Casimir inequalities for the spin-½ Heisenberg dimer–plaquette chain

Each cell n ∈ ℤ has spins aₙ, bₙ, cₙ and dₙ of length ½ (ħ = 1), and

H = Σₙ [2 (aₙ·bₙ + aₙ·cₙ + bₙ·dₙ + cₙ·dₙ) + bₙ·cₙ − dₙ·aₙ₊₁].

Bound the ground-state energy per cell, e, in exact rationals by adding angular momenta.

Bounds and percentage ranges are rounded outwards (lower ends down, upper ends up). The gap and percentages come from the printed bounds.

Averaged over n, let x = ⟨aₙ·bₙ + aₙ·cₙ + bₙ·dₙ + cₙ·dₙ⟩/4, y = ⟨bₙ·cₙ⟩ and z = ⟨dₙ·aₙ₊₁⟩, so that e = 8x + y − z. A block here is two groups of spins, with one coupling inside each and one between them. The pairs in a group of total length A add up to [A(A + 1) − Σs(s + 1)]/2, and groups of lengths A ≥ B have a scalar product in [−B(A + 1), AB]. A block's lowest level, averaged over its images under the lattice's symmetries, is a linear inequality on the means, and a linear program combines these.

Single bonds give x ≥ −3/4, y ≥ −3/4 and z ≤ 1/4, so e ≥ −6 − 3/4 − 1/4 = −7.

Blocks of three spins:
- a₁·(b₁ + c₁) ≥ −½×(1 + 1), so x ≥ −1/2 (the last optimum had −3/4).
- (a₁ + b₁ + c₁)² ≥ 3/4 (spin ½ or more) puts its three pairs' sum at or above (3/4 − 3×3/4)/2, so 2x + y ≥ −3/4 (was −9/4).
Then e = 6x + (2x + y) − z ≥ −3 − 3/4 − 1/4 = −4. An optimal point is x = −1/2, y = 1/4, z = 1/4. Such blocks of four, five or six gain nothing in x, y and z alone.

All two-group blocks of up to six among seven consecutive spins (ordered a₁, b₁, c₁, d₁, a₂, …), with 11 unknowns, stay at −4.

From above, take products of blocks in which two groups at full length are coupled to their least total spin. The projection theorem gives the moments, and a bond between blocks has their product. Periods of 1 and 2 cells were searched.
- Single spins, repeated every cell: point a₁, d₁ up and b₁, c₁ down. Then x = −1/4, y = 1/4 and z = 1/4, so e ≤ −2.
- Pairs, repeated every cell: couple a₁ with b₁ to a singlet, so that ⟨a₁·b₁⟩ = −3/4; likewise c₁ with d₁. Then x = (−2×3/4 + 2×0)/4 = −3/8, y = 0 and z = 0, so e ≤ −3.
- Up to five spins, repeated every cell: couple a₁ + d₁ (spin 1) with b₁ + c₁ (spin 1) to a singlet, so that, for example, ⟨a₁·b₁⟩ = −1/2. Then x = −1/2, y = 1/4 and z = 0, so e ≤ −15/4 = −3.75.

Numerically, weighted clusters of 13 spins certify e ≥ −3.78417 (2 s for the best cluster tried), and a matrix-product state of bond dimension 32 certifies e ≤ −3.78383 (0.9 s). The gap between the rational bounds −4 and −15/4 is 0.250, about 6.6% of |e| ≈ 3.78383. By the numerical bounds, the rational lower bound's own error is 86 to 87% of that gap.

The matrix-product state has x = −0.4962, y = 0.2500 and z = 0.0643 (uncertified). Its excess over −4 is the sum of each inequality's slack times its multiplier:

inequality | slack | multiplier | product
x ≥ −1/2 | 0.0038 | 6 | 0.0228
2x + y ≥ −3/4 | 0.0076 | 1 | 0.0076
z ≤ 1/4 | 0.1857 | 1 | 0.1857

These products, from the rounded means, add up to 0.2161.